A particle in a wavy disc with the harmonics 2 and 3

A hard wall follows (ρ cos t, ρ sin t), with ρ = 1 − 0.15 cos 2t + 0.05 cos 3t. Bound the lowest eigenvalue λ of the continuum −∇² inside.

Bounds, including those on the sums u and v, are rounded outwards (lower ones down, upper ones up). Percentages come from the printed bounds.

The area is 1.0125π, so Faber–Krahn gives λ ≥ 5.711. In polar coordinates, these two sums solve −∇²ψ = k²ψ exactly, for k = 2.4 and 2.5:

u = J₀(2.4r) − 0.01 J₁(2.4r) cos θ − 0.42 J₂(2.4r) cos 2θ + 0.27 J₃(2.4r) cos 3θ
v = J₀(2.5r) + 0.08 J₁(2.5r) cos θ − 0.43 J₂(2.5r) cos 2θ + 0.23 J₃(2.5r) cos 3θ

Along the part of the wall that symmetry doesn't repeat, with each term rounded to four decimals and left out if that gives zero:

t | r | u on the wall | v on the wall
0° | 0.900 | 0.1327 − 0.0056 − 0.1626 + 0.0420 = 0.0065 | 0.0827 + 0.0439 − 0.1740 + 0.0393 = −0.0081
15° | 0.905 | 0.1254 − 0.0054 − 0.1417 + 0.0301 = 0.0084 | 0.0753 + 0.0422 − 0.1517 + 0.0282 = −0.0060
30° | 0.925 | 0.0993 − 0.0048 − 0.0838 = 0.0107 | 0.0488 + 0.0372 − 0.0895 = −0.0035
45° | 0.965 | 0.0474 − 0.0038 − 0.0349 = 0.0087 | −0.0035 + 0.0293 − 0.0326 = −0.0068
60° | 1.025 | −0.0283 − 0.0025 + 0.0925 − 0.0565 = 0.0052 | −0.0790 + 0.0192 + 0.0977 − 0.0525 = −0.0146
75° | 1.095 | −0.1094 − 0.0012 + 0.1681 − 0.0459 = 0.0116 | −0.1583 + 0.0089 + 0.1761 − 0.0424 = −0.0157
90° | 1.150 | −0.1684 + 0.1994 = 0.0310 | −0.2148 + 0.2073 = −0.0075
105° | 1.165 | −0.1837 + 0.0011 + 0.1737 + 0.0519 = 0.0430 | −0.2292 − 0.0077 + 0.1801 + 0.0477 = −0.0091
120° | 1.125 | −0.1424 + 0.0022 + 0.0986 + 0.0686 = 0.0270 | −0.1901 − 0.0162 + 0.1029 + 0.0633 = −0.0401
135° | 1.035 | −0.0408 + 0.0035 + 0.0408 = 0.0035 | −0.0913 − 0.0268 + 0.0379 = −0.0802
150° | 0.925 | 0.0993 + 0.0048 − 0.0838 = 0.0203 | 0.0488 − 0.0372 − 0.0895 = −0.0779
165° | 0.835 | 0.2219 + 0.0056 − 0.1286 − 0.0247 = 0.0742 | 0.1741 − 0.0440 − 0.1385 − 0.0233 = −0.0317
180° | 0.800 | 0.2702 + 0.0058 − 0.1405 − 0.0314 = 0.1041 | 0.2239 − 0.0461 − 0.1517 − 0.0297 = −0.0036

A fine grid with a bound on the second derivative proves u ≥ 0.0025 and v ≤ −0.0033 on the whole wall. As v(0) = 1, a nodal domain of v lies inside, so λ ≤ 2.5² = 6.25. If u were negative somewhere inside, that nodal domain would have the level 2.4², and so by Faber–Krahn an area of at least 1.004π. For r ≤ 0.15, |Jₘ(x)| ≤ (x/2)ᵐ/m! gives u ≥ J₀(0.36) − 0.009 > 0. The remaining area 0.99π is too small. So u is positive, and by Barta λ ≥ 2.4² = 5.76. Linear programs for the coefficients, which must leave a margin for the gaps in the grid, give:

highest order | lower | upper | gap/upper | time
0 | 4.25 | 9.04 | 53% | 0.2 s
1 | 4.37 | 7.98 | 45% | 0.4 s
2 | 5.38 | 6.60 | 18% | 0.4 s
4 | 5.82 | 6.19 | 6.0% | 0.5 s
7 | 5.959 | 6.052 | 1.5% | 0.5 s
11 | 5.992 | 6.019 | 0.45% | 0.8 s
17 | 6.0024 | 6.0083 | 0.098% | 1.1 s

The best lower bound, 6.0024, beats Faber–Krahn by 5.1%.